Heisenberg network of six spins with a mode that reaches three spins

With Pauli matrices X, Y, Z, and no cut-off on the quanta, whose energy is the unit,
H = h + a†a + gV(a + a†), g = 0.6,
h = 0.5(X₁X₂ + Y₁Y₂ + Z₁Z₂ + X₁X₅ + Y₁Y₅ + Z₁Z₅ + X₂X₃ + Y₂Y₃ + Z₂Z₃ + X₂X₄ + Y₂Y₄ + Z₂Z₄ + X₂X₅ + Y₂Y₅ + Z₂Z₅ + X₂X₆ + Y₂Y₆ + Z₂Z₆ + X₃X₄ + Y₃Y₄ + Z₃Z₄ + X₄X₅ + Y₄Y₅ + Z₄Z₅ + X₄X₆ + Y₄Y₆ + Z₄Z₆ + X₅X₆ + Y₅Y₆ + Z₅Z₆),
V = Z₁ + Z₄ + Z₆.
Enclose the lowest energy E.

Bounds are rounded outwards (lower ones down, upper ones up). Gaps come from the printed numbers.

h has the lowest level −5.236. With |A|² = A†A, dropping |a + gV|² leaves h − 0.36V² ≥ −6.891, where
V² = 3 + 2(Z₁Z₄ + Z₁Z₆ + Z₄Z₆).
The bound ignores the commutators
C = [h, V] = i(X₁Y₂ − Y₁X₂ + X₁Y₅ − Y₁X₅ − X₂Y₄ + Y₂X₄ − X₂Y₆ + Y₂X₆ − X₃Y₄ + Y₃X₄ + X₄Y₅ − Y₄X₅ − X₅Y₆ + Y₅X₆),
D = [V, C] = −2(X₁X₂ + Y₁Y₂ + X₁X₅ + Y₁Y₅ + X₂X₄ + Y₂Y₄ + X₂X₆ + Y₂Y₆ + X₃X₄ + Y₃Y₄ + X₄X₅ + Y₄Y₅ + X₅X₆ + Y₅Y₆),
C†C = 14 − 2(Z₁Z₂ + Z₁Z₅ − X₂X₃ − Y₂Y₃ + Z₂Z₄ + Z₂Z₆ + Z₃Z₄ − X₃X₅ − Y₃Y₅ + Z₄Z₅ + Z₅Z₆) + 4(X₁X₄ + Y₁Y₄ + X₁X₆ + Y₁Y₆ + X₄X₆ + Y₄Y₆) + 6(X₂X₅ + Y₂Y₅) − 2(X₁Y₂X₃Y₄ − X₁Y₂Y₃X₄ − Y₁X₂X₃Y₄ + Y₁X₂Y₃X₄ + X₁X₂Y₄Y₅ + X₁Y₂Y₄X₅ + Y₁X₂X₄Y₅ + Y₁Y₂X₄X₅ + X₁X₂Y₅Y₆ + X₁Y₂X₅Y₆ + Y₁X₂Y₅X₆ + Y₁Y₂X₅X₆ + X₁X₃Y₄Y₅ − X₁Y₃X₄Y₅ − Y₁X₃Y₄X₅ + Y₁Y₃X₄X₅ − X₂X₃Y₄Y₆ + X₂Y₃X₄Y₆ + Y₂X₃Y₄X₆ − Y₂Y₃X₄X₆ + X₂X₄Y₅Y₆ + X₂Y₄Y₅X₆ + Y₂X₄X₅Y₆ + Y₂Y₄X₅X₆ − X₃Y₄X₅Y₆ + X₃Y₄Y₅X₆ + Y₃X₄X₅Y₆ − Y₃X₄Y₅X₆) + 4(X₁Y₂X₄Y₅ + Y₁X₂Y₄X₅ + X₁Y₂Y₅X₆ + Y₁X₂X₅Y₆ + X₂Y₄X₅Y₆ + Y₂X₄Y₅X₆).

Eigenstates have ⟨[H, Va]⟩ = ⟨(C − V)a − gV²⟩ = 0. Adding cg times this and its adjoint turns the square into |a + g(1 − c)V − gcC|², and leaves h − g²[(1 + c²)V² − c(1 − c)D + c²C†C]. Its lowest level, a lower bound on E for any c, is at least −6.772 at c = 0.03, −6.707 at 0.05, −6.620 at 0.1, −6.665 at 0.15 and −6.774 at 0.2 (near the best of eleven values tried, 20 ms in all). For c = 0.1 the operator is
h − 0.3636V² + 0.0324D − 0.0036C†C.

The adiabatic bound works with the coordinate q = (a + a†)/2 instead. The zero-point energy of an oscillator of frequency κ gives a†a ≥ (1 − κ²)q² − (1 − κ)/2, and what is left can be minimized at each q. The lowest level of h + 1.2qV is concave in q, so it lies above its chords, and its slope is at most 3.6 in size. At q = 0, ±0.4, …, ±2.4 it is at least −5.237, −5.619, −6.504, −7.769, −9.103, −10.464, −11.843. With κ = 0.1 the worst piece is −3.659 − 3.4025q + 0.99q² − 0.45, at q ≈ 1.718, so E ≥ −7.033. A finer and wider grid gives −7.030 at κ = 0.1, and a coherent state at q = 1.7 gives E ≤ −6.550.

Ritz gives −5.617 with 1 quantum, −5.861 with 2, −6.286 with 4, −6.556 with 8 and −6.5687499 with 16. From below, E ≥ x if every 64×64 pivot Fₙ = h + n − x − (n + 1)g²VFₙ₊₁⁻¹V is positive, where a completed square shows Fₙ ≥ n/2 for large n. With that and Ritz at 27 quanta, E is in [−6.5687503, −6.5687502] (0.2 s). Relative to the shift from h's level (≈ 1.33) the gaps are 24% (square), 3.9% (commutator) and 35% (adiabatic).

uncertified means | h | V² | D | C†C
lowest level at c = 0 | −4.63 | 6.29 | 12.16 | 15.20
at c = 0.1 | −3.76 | 8.16 | 5.28 | 16.59
Ritz state, with ⟨a†a⟩ ≈ 2.8 | −3.70 | 8.25 | 4.93 | 17.29

As g varies, with the lower bounds on the left:
g | square | commutator (c) | adiabatic (κ) | E | coherent state
0.15 | −5.302 | −5.277 (0.2) | −5.283 (0.92) | [−5.261, −5.260] | −5.236
0.3 | −5.527 | −5.417 (0.2) | −5.429 (0.65) | [−5.349, −5.348] | −5.236
0.45 | −6.006 | −5.756 (0.2) | −5.818 (0.2) | [−5.586, −5.585] | −5.383
0.6 | −6.891 | −6.620 (0.1) | −7.030 (0.1) | [−6.569, −6.568] | −6.550
0.9 | −10.466 | −10.387 (0.05) | −10.838 (0.05) | [−10.352, −10.351] | −10.342
1.2 | −15.975 | −15.919 (0.03) | −16.392 (0) | [−15.895, −15.894] | −15.885